Bounds on the magnetization curve of the spin-1 Heisenberg antiferromagnet on the line graph of the hyperhoneycomb lattice, J = (1, 2/3)

Spins 1 sit on the infinite line graph of the hyperhoneycomb lattice (a site on each of its bonds, with two sites joined if those bonds meet). Its 3D cell has six sites (A1 to A4, B1, B2), and B2(0,−1,0) is B2 shifted by (0,−1,0) cells. Each cell's twelve bonds form two symmetry classes:
class 1, J₁ = 1: A1–B1, A1–B2, A2–B1, A2–B2(0,−1,0), A3–B1, A3–B2(1,0,−1), A4–B1, A4–B2(0,0,−1) (making a connected net)
class 2, J₂ = 2/3: A1–A2, A1–A2(0,1,0), A3–A4, A3–A4(1,0,0) (making chains)
H = Σ J Sᵢ·Sⱼ − h Σ Sᶻᵢ counts each bond once, with ħ = 1. Bound the ground-state energy per site e at every h ≥ 0, and the field h* at which all spins become polarized.

Decimal bounds and ranges are rounded outwards (lower ends down, upper ends up), the cone's coefficient of sin²θ up and its highest h down. Gaps and the trial energy's size come from the rounded bounds.

Let c₁, c₂ be the mean of ⟨S·S⟩ over each class, and m that of ⟨Sᶻ⟩, which by site letter is m = (2/3)m(A) + (1/3)m(B). Then e = (4/3)c₁ + (4/9)c₂ − hm. A piece with total spin T has Tᶻ ≤ T, so any rising line under its levels, plotted against T, is an operator inequality in Tᶻ. Averaged over the piece's symmetry copies, it holds for these means in any state. S₁, S₂, … are a piece's spins as listed, and a sum of spins shares its letter with its quantum number.

The bond A1–B1 has levels −2, −1, 1 at T = 0, 1, 2, so c₁ ≥ max[−2, m(A) + m(B) − 2, 2m(A) + 2m(B) − 3].
The bond A1–A2 likewise gives c₂ ≥ max[−2, 2m(A) − 2, 4m(A) − 3].
(a) On the triangle {A1, A2, B1}, T = S₁+S₂+S₃ gives S₁·S₂ + S₁·S₃ + S₂·S₃ = (1/2)T(T+1) − 3. Its lowest level for each T is −3, −2, 0, 3 at T = 0, 1, 2, 3, and Tᶻ averages to 2m(A) + m(B). So
  2c₁ + c₂ ≥ max[−3, 2m(A) + m(B) − 3, 4m(A) + 2m(B) − 4, 6m(A) + 3m(B) − 6].
(b) On the bow tie {B1, A1, A2, A3, A4}, K = S₂+S₃, L = S₄+S₅, M = K+L and T = S₁+M give 2S₁·M + S₄·S₅ + S₂·S₃ = T(T+1) − M(M+1) + (1/2)L(L+1) + (1/2)K(K+1) − 6. Its lowest level for each T is −7, −8, −8, −8, 0, 10 at T = 0, 1, 2, 3, 4, 5, and Tᶻ averages to 4m(A) + m(B). So
  8c₁ + 2c₂ ≥ max[−8, 32m(A) + 8m(B) − 32, 40m(A) + 10m(B) − 40].

Minimizing e under these, with c₁ ≤ 1, c₂ ≤ 1, |m(A)| ≤ 1 and |m(B)| ≤ 1, gives a broken line:
h | optimal c₁, c₂ | optimal m(A), m(B) | e ≥
0 to 2/3 | −1/2, −2 | −1/2, 1 | −14/9
2/3 to 4/3 | −1, 0 | 0, 1 | −4/3 − (1/3)h
4/3 to 4 | −5/4, 1 | 1/2, 1/4 | −11/9 − (5/12)h
4 to 6 | −1/2, 1 | 3/4, 1/2 | −2/9 − (2/3)h
above 6 | 1, 1 | 1, 1 | 16/9 − h
As e is concave in h, and its slope is at least −1, only the corners need proof, each by a positive combination of the inequalities:
  h = 0: e = (2/9)(2c₁ + c₂) + (2/9)(4c₁ + c₂) ≥ −2/3 − 8/9 = −14/9
  h = 2/3: e = (2/9)(2c₁ + c₂ − 2m(A) − m(B)) + (2/9)(4c₁ + c₂) ≥ −2/3 − 8/9 = −14/9
  h = 4/3: e = (2/9)(2c₁ + c₂ − 4m(A) − 2m(B)) + (2/9)(4c₁ + c₂) ≥ −8/9 − 8/9 = −16/9
  h = 4: e = (2/9)(−c₂) + (2/3)(2c₁ + c₂ − 4m(A) − 2m(B)) ≥ −2/9 − 8/3 = −26/9
  h = 6: e = (2/9)(−c₂) + (2/3)(2c₁ + c₂ − 6m(A) − 3m(B)) ≥ −2/9 − 4 = −38/9

Trial states give upper bounds. In the cone state the spins have azimuth 0° at A1, 90° at A2, 0° at A3, 90° at A4, 225° at B1, 225° at B2 in every cell, and one polar angle θ. So e ≤ −0.9428 sin²θ + (16/9) cos²θ − h cos θ, which is least at cos θ ≈ 0.1838 h, up to 1.
State 1 has B1 and B2 down and the rest up: c₁ = −1, c₂ = 1 and m = 1/3, so e ≤ −8/9 − (1/3)h.
State 2 has all spins up: c₁ = 1, c₂ = 1 and m = 1, so e ≤ 16/9 − h.

The pieces are added one at a time below. Gaps are relative to 0.942, the size of the trial energy at h = 0. The last column is what the inequalities allow once e is at most the trial energy, before that is rounded.
h | e ≥ from bonds | with (a) | with (b) | e ≤ | gap | m over its saturated value
0 | −3.556 | −2.223 | −1.556 | −0.942 (cone) | 65% | ≤ 0.49
1 | −3.556 | −2.223 | −1.667 | −1.222 (state 1) | 47% | ≤ 0.56
2 | −3.556 | −2.223 | −2.056 | −1.555 (state 1) | 53% | ≤ 0.67
3 | −3.612 | −2.556 | −2.473 | −1.888 (state 1) | 62% | 0.14 to 0.78
4 | −3.778 | −2.889 | −2.889 | −2.413 (cone) | 51% | 0.25 to 0.91
5 | −4.278 | −3.556 | −3.556 | −3.240 (cone) | 34% | 0.39 to 0.99

Above h = 6 the lower bound equals the polarized state's energy, so h* ≤ 6. The cone is lower than that state up to h = 5.441. Small tilts εu, with u = −1, −1, −1, −1, 2, 2 on A1, A2, A3, A4, B1, B2, do better. As Σ(uᵢ − uⱼ)² is 72 and 0 by class, they change a cell's energy by ε²/2 times hΣSᵢuᵢ² − ΣJSᵢSⱼ(uᵢ − uⱼ)² = 12h − 72, which is negative for h < 6. So h* = 6 exactly.